Ranking 4 shapes of H₇⁶⁺

Shape I: Sites 1–7 are fixed at (0,0,1), (0,2,1), (1,1,0), (1,3,2), (2,0,1), (2,2,1) and (3,1,2), in units of 1.8/√3.
Shape II: Sites 1–7 are fixed at (0,1,1), (1,0,0), (1,2,2), (2,1,1), (3,0,0), (3,0,2) and (3,2,2), in units of 1.8/√3.
Shape III: Sites 1–7 are fixed at (0,0,2), (0,2,2), (1,1,1), (1,1,3), (2,0,2), (2,2,0) and (2,2,4), in units of 1.8/√3.
Shape IV: Sites 1–7 are fixed at (0,1,1), (1,0,0), (1,2,0), (2,1,1), (2,3,1), (3,2,0) and (3,2,2), in units of 1.8/√3.
Each site holds a proton. An electron in ℝ³ has H = −½Δ − Σ Zᵢ/rᵢ in atomic units, Zᵢ being the 7 charges and rᵢ its distances to them. How do I, II, III and IV rank by the ground energy E, and by E + U with the nuclear repulsion U?

Bounds are rounded outwards (lower ones down, upper ones up). Differences and the percentage come from the printed bounds.

First, each one's point group, its repulsion, and the upper bound from an atomic orbital exp(−Zᵢrᵢ) on the best site:
I (Cs): U = 8/1.8 + 4/√4.32 + 5/√8.64 + 4/√11.88 is in [9.230497, 9.230498]. Site 6 feels the potential 3/1.8 + 2/2.08 + 1/2.94 ≈ 2.97, and gives E ≤ −3.29.
II (Cs): U = 7/1.8 + 5/√4.32 + 4/√8.64 + 3/√11.88 + 2/3.6 is in [9.081286, 9.081287]. Site 4 feels the potential 5/1.8 + 1/2.08 ≈ 3.26, and gives E ≤ −3.52.
III (C₂v): U = 8/1.8 + 3/√4.32 + 5/√8.64 + 2/√11.88 + 2/3.6 + 1/√17.28 is in [8.965231, 8.965232]. Site 3 feels the potential 4/1.8 + 1/2.08 + 1/3.45 ≈ 2.99, and gives E ≤ −3.29.
IV (C₁): U = 9/1.8 + 5/√4.32 + 3/√8.64 + 3/√11.88 + 1/3.6 is in [9.574412, 9.574413]. Site 4 feels the potential 4/1.8 + 2/2.08 ≈ 3.18, and gives E ≤ −3.46.

By Lieb's monotonicity theorem, E can't fall if none of the 21 distances shrinks. No matching of equal nuclei does that for any two of I, II, III and IV.

Write E = −k²/2. Relative to −½Δ + k²/2, each k/rᵢ has the eigenvalue 1/n on the nth shell of Sturmians (hydrogen orbitals with exponent k) about its site. Raising these to 1/(N+1) past shell N can only strengthen the attraction, and dropping them only weaken it, so finite matrices enclose E (Birman–Schwinger). The table has these enclosures, and how many of the 6 pairs they order.
N | I | II | III | IV | by E | by E+U | time
2 | [−4.75, −2.27] | [−4.74, −2.23] | [−4.76, −2.29] | [−4.79, −2.39] | 0 | 0 | 0.2 s
4 | [−3.81, −3.49] | [−3.79, −3.48] | [−3.83, −3.44] | [−3.94, −3.65] | 0 | 2 | 0.2 s
6 | [−3.759, −3.719] | [−3.748, −3.712] | [−3.767, −3.715] | [−3.893, −3.858] | 3 | 6 | 0.6 s
8 | [−3.751, −3.734] | [−3.741, −3.724] | [−3.758, −3.739] | [−3.886, −3.871] | 3 | 6 | 2.9 s

N = 8 leaves open I/II, I/III, II/III in E. The ground state is invariant under its point group, and the same shells give a floor ρ under the second invariant level. So an invariant Gaussian trial function with variance σ² has Temple's E ≥ ⟨H⟩ − σ²/(ρ − ⟨H⟩).
I: 472 functions (39 s) give E ≤ ⟨H⟩ ≤ −3.7444349 and σ² ≤ 5.63×10⁻⁵; with ρ = −3.1, E(I) ≥ −3.7444349 − 5.63×10⁻⁵/0.6444349 ≥ −3.744523.
II: 472 functions (35 s) give E ≤ ⟨H⟩ ≤ −3.7346257 and σ² ≤ 6.61×10⁻⁵; with ρ = −3.06, E(II) ≥ −3.7346257 − 6.61×10⁻⁵/0.6746257 ≥ −3.734724.
III: 306 functions (23 s) give E ≤ ⟨H⟩ ≤ −3.7512463 and σ² ≤ 2.68×10⁻⁵; with ρ = −2.82, E(III) ≥ −3.7512463 − 2.68×10⁻⁵/0.9312463 ≥ −3.751276.

With the best bounds above, the differences in E are III − IV in [0.119, 0.135], I − III in [0.00672, 0.00685] and II − I in [0.00971, 0.00990]. So IV < III < I < II. The widest enclosure is 11% of the least difference between IV and II, 0.136276. Despite a smaller U, III binds the electron better than I and III binds the electron better than II. The single orbitals wrongly put II below I, II below III and II below IV. The differences in E + U are II − III in [0.13257, 0.13271], I − II in [0.13931, 0.13951] and IV − I in [0.202, 0.218]. So III < II < I < IV.